A strict-correlation bound on the ground state of three electrons hopping on 6 sites of a body-centred cubic lattice

A finite lattice model has three spin-polarized electrons, at most one per site. With coordinates in units of 1/√3, the sites are A (2,1,0), B (3,0,1), C (1,2,1), D (3,2,1), E (4,1,2), F (0,3,2). The Coulomb pair energy 60/r is rounded to w = 60, 52, 37, 31, 30, 24, 23 at squared distances r² = 1, 4/3, 8/3, 11/3, 4, 19/3, 20/3. A uniform field, adding 18 per unit of the first coordinate, gives the rounded site energies v = A 36, B 54, C 18, D 54, E 72, F 0. With n_i counting the particles on site i, the Hamiltonian is Ĥ = T + Σ v_i n_i + W, where W is the total repulsion and T hops with amplitude −t = −15 along the bonds AB, AC, AD, BE, CF, DE. E₀ is its lowest eigenvalue.

Bounds are rounded outwards (lower ones down, upper ones up). Gaps come from the printed numbers.

The pair energies are
   B  C  D  E  F
A 60 60 60 37 30
B    37 52 60 24
C       52 31 60
D          60 31
E             23

Upper bounds. Without hopping, the best configuration (list of occupied sites) is BCF, with repulsion 37 + 24 + 60 = 121 and site energy 72, so E₀ ≤ 193. A trial vector from diagonalizing 20 states gives E₀ ≤ 159.76, with ⟨n⟩ = A 0.53, B 0.37, C 0.52, D 0.12, E 0.48, F 0.98. Gaps are relative to the 33.24 that hopping gains.

Lower bounds. For any potential u, Ĥ = (T + Σ (v_i + u_i) n_i) + (W − Σ u_i n_i). The first part describes free fermions, and is at least the sum of its lowest filled levels, which are rounded down here. The second is classical, and is at least its minimum over the 20 configurations.
1. Take u = 0. The filled levels sum to −10.11 + 12.77 + 31.53 = 34.19. The classical minimum is 90, at AEF. So E₀ ≥ 124.19 (gap 107%).
2. Take u = −v, which leaves bare hopping. The filled levels sum to −32.63 − 16.90 + 0.00 = −49.53. The classical minimum is 121 + 72 = 193, at BCF. So E₀ ≥ 143.47 (gap 49%).
3. Take the mean field of the trial occupations, Σ_{j≠i} w_ij ⟨n_j⟩, rounded and shifted: u = (37, 39, 54, 66, 17, 0). The filled levels sum to −3.13 + 52.11 + 73.80 = 122.78. The classical minimum is 141 − 159 = −18, at BCD. So E₀ ≥ 104.78 (gap 165%).
4. Maximize over u, which is Kohn–Sham theory with the strictly correlated functional, and round: u = (30, 11, 50, 31, 0, 12). The filled levels sum to 7.95 + 38.29 + 60.75 = 106.99. The classical minimum is 128 − 80 = 48, at ACE (tied with ADF, AEF and BCF). So E₀ ≥ 154.99 (gap 14%).

Before u is rounded, mixtures of the free ground states and of the classical minima share one density, A 0.57, B 0.43, C 0.45, D 0.11, E 0.46, F 0.98 (uncertified). The determinant of the filled levels is itself a trial state, with energy at most 160.8. The gap of 4.77 has two sources: the trial vector lies 0.80 above step 4's sum of levels and 3.97 above its classical minimum. Eight of the vector's likeliest configurations are
configuration | repulsion W | Σu | W − Σu above its minimum | probability
AEF | 37 + 30 + 23 = 90 | 42 | 0 | 0.272
BCF | 37 + 24 + 60 = 121 | 73 | 0 | 0.213
CEF | 31 + 60 + 23 = 114 | 62 | 4 | 0.171
ABF | 60 + 30 + 24 = 114 | 53 | 13 | 0.139
ACF | 60 + 30 + 60 = 150 | 92 | 10 | 0.056
CDF | 52 + 60 + 31 = 143 | 93 | 2 | 0.056
ADF | 60 + 30 + 31 = 121 | 73 | 0 | 0.048
DEF | 60 + 31 + 23 = 114 | 43 | 23 | 0.012

Changing the hopping, with u optimized anew and each gap relative to that hopping's gain:
t | E₀ ≥, with u = 0 | E₀ ≥, best u | E₀ ≤ | gap
1 | 143.8 | 192.127 | 192.726 | 219%
3 | 143.0 | 187.96 | 190.51 | 102%
10 | 134.1 | 169.32 | 173.80 | 23%
15 | 124.1 | 154.99 | 159.76 | 14%
30 | 85.2 | 109.91 | 114.94 | 6.4%
100 | −136.1 | −114.75 | −108.79 | 2.0%